Local-energy lower bounds in the Pᵉ sector of charges −1, −1, +3 with masses 2, 1, 12

Particles 1, 2 and 3 have charges −1, −1, +3 and masses 2, 1, 12, and move in continuous space. With ħ = 1,
H = p₁²/4 + p₂²/2 + p₃²/24 − 3/r₁ − 3/r₂ + 1/r₁₂,
where r₁ and r₂ are measured from particle 3 and p₃ = −p₁ − p₂.
The Pᵉ sector has L = 1 and even parity. It has no s orbitals, so its continuum starts at E∞ = −27/14, the 2p energy of the pair (1, 3), whose reduced mass is 12/7. Bound the bottom E₁ of its spectrum from below without knowing any higher level, with gaps relative to the binding energy B = E∞ − E₁.

Bounds and the final range are rounded outwards (lower ends down, upper ends up). Gaps come from the printed numbers.

Barta's inequality. Every function of the sector with L_z = 1 is A times a function of r₁, r₂, r₁₂, with wⱼ = xⱼ + iyⱼ and A = w₁z₂ − z₁w₂. Take φ = N exp(−S) with N = A, which needn't be normalizable. Writing ψ = φf gives ⟨H⟩ = ∫ |φ|² Σᵢ|∇ᵢf|²/(2mᵢ) + ⟨Hφ/φ⟩, so E₁ is at least the infimum of the local energy Hφ/φ = V + Σᵢ(ΔᵢS − |∇ᵢS|² + 2∇ᵢS·∇ᵢN/N)/(2mᵢ), as the kinetic energy annihilates N. The poles of the potential V cancel if S's slope in each distance is exactly that pair's reduced mass times its attraction, divided by 1 plus the order of N's zero where that pair meets, here (12/7) × 3/2, (12/13) × 3/2 and −(2/3) × 1/2. That gives S₀ = (18/7)r₁ + (18/13)r₂ − (1/3)r₁₂ and, with θᵢ the angle at particle i,
Hφ/φ = −3331/1092 + (3/7) cos θ₁ + (6/13) cos θ₂ − (27/91) cos θ₃.
This is least on a straight line, since a stationary triangle would need all three cosines' coefficients to share a strict sign. With particle 1, 2 or 3 in the middle it is −517/156, −3691/1092 or −2035/1092, so E₁ ≥ −3691/1092. Dropping the repulsion and p₃² gives −3.375, which is better. From above, 126 Hylleraas terms give E₁ ≤ −2.44681, which sets the scale B ≈ 0.5182.

Cubic corrections. Take S = S₀ + P/(ℓ² + r₁² + r₂²) with ℓ = 3, where the cubic P leaves those slopes unchanged wherever two particles meet. Hφ/φ is concave in P, so the best P solves a convex problem. Its terms were dropped one at a time, always the one least missed on a sample of triangles. The table admits them in the reverse order, and gives the best bound so far:
term added | E₁ ≥ | gap/B
r₁₂² | −3691/1092 | 1.8
r₁³ | −3.34 | 1.7
r₂³ | −2.895 | 0.86
r₂(r₁² − r₁₂²) | −2.797 | 0.68
r₁(r₂² − r₁₂²) | −2.752 | 0.59
r₁₂³ | −2.732 | 0.55
[r₁r₂(r₁ + r₂ − r₁₂) + r₁₂(r₁² + r₂²)/2] | −2.621 | 0.34
r₁² | −2.617 | 0.33
r₂² | −2.598 | 0.29
r₁₂(r₁² − r₂²) | −2.598 | 0.29
With all the terms, ℓ = 0.4 gives −2.638, ℓ = 1 gives −2.608 and ℓ = 8 gives −2.699.

Certificates. Clearing denominators turns Hφ/φ − E into a polynomial of degree 11, and its Bernstein coefficients are checked to be nonnegative on boxes of size and shape that cover all triangles, however large. With P's coefficients rounded, which can cost a little,
P = 1.15r₁₂² − 0.884r₁³ − 0.716r₂³ proves E₁ ≥ −2.898;
P = 0.97r₁₂² − 0.55r₁³ − 0.38r₂³ − 0.16r₂(r₁² − r₁₂²) proves E₁ ≥ −2.799;
P = 0.24r₁² + 0.95r₁₂² − 0.86r₁³ − 0.64r₂³ − 0.29r₁₂³ − 0.33r₁(r₂² − r₁₂²) − 0.42r₂(r₁² − r₁₂²) + 0.5[r₁r₂(r₁ + r₂ − r₁₂) + r₁₂(r₁² + r₂²)/2] proves E₁ ≥ −2.619. On a few triangles, the local energy of S₀ compares as follows with that for the last P, whose three parts use the unrounded slopes:
r₁, r₂, r₁₂ | Hφ/φ for S₀ | S's three slopes | V | terms linear in S | quadratic term | Hφ/φ
1, 2, 1 | −3.31 | 2.51, 1.01, −0.0748 | −3.50 | 3.78 | −2.63 | −2.35
1, 5, 4 | −3.31 | 2.62, 0.684, 0.156 | −3.3500 | 3.4553 | −2.3226 | −2.2173
1, 5, 6 | −1.86 | 2.64, 0.781, 0.0450 | −3.433 | 3.397 | −2.289 | −2.325
2, 1, 1 | −3.38 | 2.08, 1.35, −0.0876 | −3.50 | 3.86 | −2.52 | −2.16
3, 4, 5 | −2.42 | 2.21, 0.973, 0.0990 | −1.55 | 1.29 | −2.09 | −2.35
4, 5, 1 | −3.31 | 2.26, 1.02, −0.171 | −0.350 | 0.591 | −2.286 | −2.045
5, 2, 4 | −2.99 | 1.67, 1.49, 0.0838 | −1.85 | 2.02 | −2.18 | −2.01
6, 8, 10 | −2.42 | 2.20, 1.00, 0.0318 | −0.775 | 0.616 | −1.996 | −2.155

What holds the cubic bound down at ℓ = 3. The dual optimum (uncertified) is a distribution over the triangles where Hφ/φ is least. Each row merges nearby triangles and shows the heaviest:
weight | r₁, r₂, r₁₂
64% | 1.25, 2.34, 2.97
22% | 0.37, 1.40, 1.03 (flat)
5% | infinitely large, as 1.00 : 0.26 : 0.74 (flat)
5% | 1.09, ≈ 0, 1.09 (flat)
4% | infinitely large, as ≈ 0 : 1.00 : 1.00 (flat)
< 1% | all others

Higher degrees. Take S = S₀ + P/(ℓ² + r₁² + r₂²)ⁿ, with P of degree 2n + 1 and ℓ from a coarse scan:
n | coefficients | ℓ | E₁ ≥ | gap/B | seconds
1 | 10 | 3 | −2.598 | 0.29 | 2
2 | 40 | 2 | −2.4618 | 0.029 | 9
3 | 98 | 2 | −2.44905 | 0.0043 | 40
So −2.44905 ≤ E₁ ≤ −2.44681. The binding energy lies between 0.51823 and 0.52048.